Bounds on ground-state correlations in the ionic Hubbard model on the two-leg ladder at n = 1

Spin-½ electrons move on an infinite one-dimensional lattice with sites A, B, C and D in each cell. Each cell's bonds, with the far end's cell offset in brackets, are of two types:
  α (legs): A–C, B–D, C–A(1), D–B(1), with t = 1
  β (rungs): A–B, C–D, with t = 0.5
Each site has three bonds.

  H = −Σ_bonds t T_ij + Σ_sites [(U/2) q_i² + ε q_i],

with T_ij = Σ_σ (c†_iσ c_jσ + h.c.) and q_i = n_i − 1. Here U = 4; ε = 0.5 on A and D; ε = −0.5 on B and C. There is n = 1 electron per site, and e is the ground-state energy per site. What can be proved about ⟨q(A0)⟩ and ⟨T(A0,B0)⟩ and about other local means, in any ground state averaged over the translations and point symmetries of H? Sites are named by position, so B1 is site B of cell 1.

Bounds and proved ranges are rounded outwards (lower ends down, upper ends up). Percentages and ratios come from the printed numbers.

Averaging also over spin rotations and the particle–hole symmetry changes none of the means bounded here. The state's expectation values (moments) have the given density, and obey four more kinds of constraint. Minimizing and maximizing a mean over all symmetric moments that do so is a semidefinite program, whose dual certifies the range.

Positivity: ⟨O†O⟩ ≥ 0 for every O on one bond, and for all linear combinations of the following. Operators are taken from windows: those of radius 0 to 4, counted in bonds, around the sites A0 C0 hold 2, 6, 10, 14 and 18 sites. The largest supplies c_i; b_i. That of radius 1 supplies S_i; {n_i, n_i²}; c_i c_i; c†_i c_j; c_i c_j; q_i c_j; S_i c_j; c†_i c_j c_j; S_i S_j; S_i c_l. Here a pair i, j is a bond; l is two bonds from i; b_iσ = (2n_i,−σ − 1)c_iσ; S is the spin. Adjoints and all spin components are included. Positivity is also imposed for all O on the sites A0 B0 C0 D0. These involve 823 moments and give e ≥ −0.6796.

Energy: a ground state lies below every trial state. Uncorrelated sites, filled at random so as to minimize just the on-site terms, have energy 0. A Hartree–Fock state (local spins up to 0.37, hardly any net spin) gives e ≤ −0.5261. Matrix-product states of bond dimension 16, 40 and 100 give e ≤ −0.5978, −0.6122 and −0.6172. So the moments' energy is held below −0.6172.

Stationarity: ⟨[H, O]⟩ = 0 for every number-conserving O. A search among O of low degree gave 32 independent equations with no new moments, raising the bound to −0.6776. Of four simple examples, the three most violated without stationarity follow. We write P_ij = c†_i↑ c†_i↓ c_j↓ c_j↑ + h.c., X_ij = Σ_σ (c†_iσ c_jσ + h.c.)(n_i,−σ − ½), Y_ij = Σ_σ (c†_iσ c_jσ + h.c.)(n_i,−σ − n_j,−σ)², S_ij = ½ c†_i σ c_j + h.c. (σ being the Pauli matrices) and R_kij = c†_k↑ c†_k↓ (c_i↓ c_j↑ + c_j↓ c_i↑) + h.c.
O = Σ_σ c†_iσ c_jσ − h.c., with i = C1, j = A1, gives after merging equivalent terms
  −2⟨q(A1)⟩ + 2⟨q(B1)⟩ − ⟨T(A1,C1)⟩ − 4⟨X(A1,C1)⟩ + 4⟨X(C1,A1)⟩ − 0.5⟨T(A1,D1)⟩ + 0.5⟨T(B1,C1)⟩ − ⟨T(A1,A2)⟩ + ⟨T(C0,C1)⟩ = 0.
From the best trial state's unrounded means these terms are about 0.15, 0.15, −0.96, 0.32, 0.32, −0.001, −0.001, 0.01 and 0.01, which cancel to two decimals. Without stationarity, the moments found at the lowest and highest ⟨q(A0)⟩ make it 1.55 and −1.84.
O = Σ_σ c†_iσ c_jσ − h.c., with i = B0, j = A0, gives after merging equivalent terms
  −⟨q(A0)⟩ + ⟨q(B0)⟩ − ⟨T(A0,B0)⟩ − 4⟨X(A0,B0)⟩ + 4⟨X(B0,A0)⟩ − 2⟨T(A0,D0)⟩ + 2⟨T(B0,C0)⟩ = 0.
From the best trial state's unrounded means these terms are about 0.0729, 0.0729, −0.2554, 0.0584, 0.0584, −0.0038 and −0.0038, with sum −0.0004. Without stationarity, the moments found at the lowest and highest ⟨q(A0)⟩ make it 0.40 and −0.53.
O = Σ_σ (n_i,−σ − ½) c†_iσ c_jσ − h.c., with i = C1, j = A1, gives after merging equivalent terms
  −1 + 2⟨q(B1)²⟩ − ⟨q(A1) q(C1)⟩ + 4⟨S(A1)·S(C1)⟩ + 2⟨P(A1,C1)⟩ − ⟨X(C1,A1)⟩ + 2⟨Y(A1,C1)⟩ + 0.5⟨X(B1,C1)⟩ + ⟨X(C0,C1)⟩ − 0.25⟨q(C1) T(A1,D1)⟩ + ⟨S(C1)·S(A1,D1)⟩ + 0.5⟨R(C1,A1,D1)⟩ − 0.5⟨q(C1) T(A1,A2)⟩ + 2⟨S(C1)·S(A1,A2)⟩ + ⟨R(C1,A1,A2)⟩ = 0.
Without stationarity, the moments found at the lowest and highest ⟨q(A0)⟩ make it 0.31 and 0.10.

Stability: the state is a ground state of H − μN for some chemical potential μ, so ⟨O†[H − μN, O]⟩ ≥ 0. This is imposed for linear combinations of one-site operators from the window of radius 1. Particle–hole symmetry allows μ = 0, so they may add or remove particles. For Hermitian O it is the sum rule ⟨[O, [H, O]]⟩ ≥ 0:
  O = q(A0) gives 0.5⟨T(A0,B0)⟩ + 2⟨T(A0,C0)⟩ ≥ 0.

The table has the proved ranges as constraints are added, and then as some are weakened again.
constraints | ⟨q(A0)⟩ | ⟨T(A0,B0)⟩ | seconds
single bonds and energy | −0.716 to 0.538 | −1.987 to 2.000 | <0.1
positivity and energy | −0.229 to 0.062 | −0.083 to 0.694 | 4
+ stationarity | −0.135 to −0.032 | −0.063 to 0.618 | 4
+ stability | −0.135 to −0.032 | −0.063 to 0.618 | 4
all four, with the mean-field ceiling −0.5261 | −0.184 to 0.005 | −0.257 to 0.800 | 5
no energy ceiling | −0.202 to 0.051 | −0.493 to 1.084 | 5
no energy ceiling and no stability | −0.669 to 0.815 | −1.291 to 1.309 | 4
For ⟨q(A0)⟩, stationarity narrows the range by 65%. With no ceiling it is 2.5 times as wide, and there stability cuts 83% of the range. For ⟨T(A0,B0)⟩, stationarity narrows the range by 12%. With no ceiling it is 2.3 times as wide, and there stability cuts 39% of the range.

With all constraints, the proved ranges are these, beside uncertified values.
mean | bonds apart | proved range | best trial state | mean field
⟨q(A0)⟩ | 0 | −0.135 to −0.032 | −0.073 | −0.068
⟨T(A0,B0)⟩ | 1 | −0.063 to 0.618 | 0.255 | 0.324
⟨T(A0,C0)⟩ | 1 | 0.836 to 1.126 | 0.960 | 0.863
⟨S(A0)·S(B0)⟩ | 1 | −0.354 to 0.153 | −0.081 | −0.148
⟨S(A0)·S(C0)⟩ | 1 | −0.391 to −0.165 | −0.298 | −0.208
⟨q(A0) q(B0)⟩ | 1 | −0.113 to 0.075 | −0.014 | −0.018
⟨q(A0) q(C0)⟩ | 1 | −0.158 to −0.047 | −0.090 | −0.099
⟨P(A0,B0)⟩ | 1 | −0.057 to 0.073 | 0.009 | 0.013
⟨P(A0,C0)⟩ | 1 | 0.049 to 0.124 | 0.082 | 0.092

The sign of the spin correlation is antiferromagnetic for ⟨S(A0)·S(C0)⟩, and left open for ⟨S(A0)·S(B0)⟩. The ranges exclude none of the mean-field values. The energy itself is known to 9.8% of the 0.6172 gained over the uncorrelated sites: −0.6776 ≤ e ≤ −0.6172.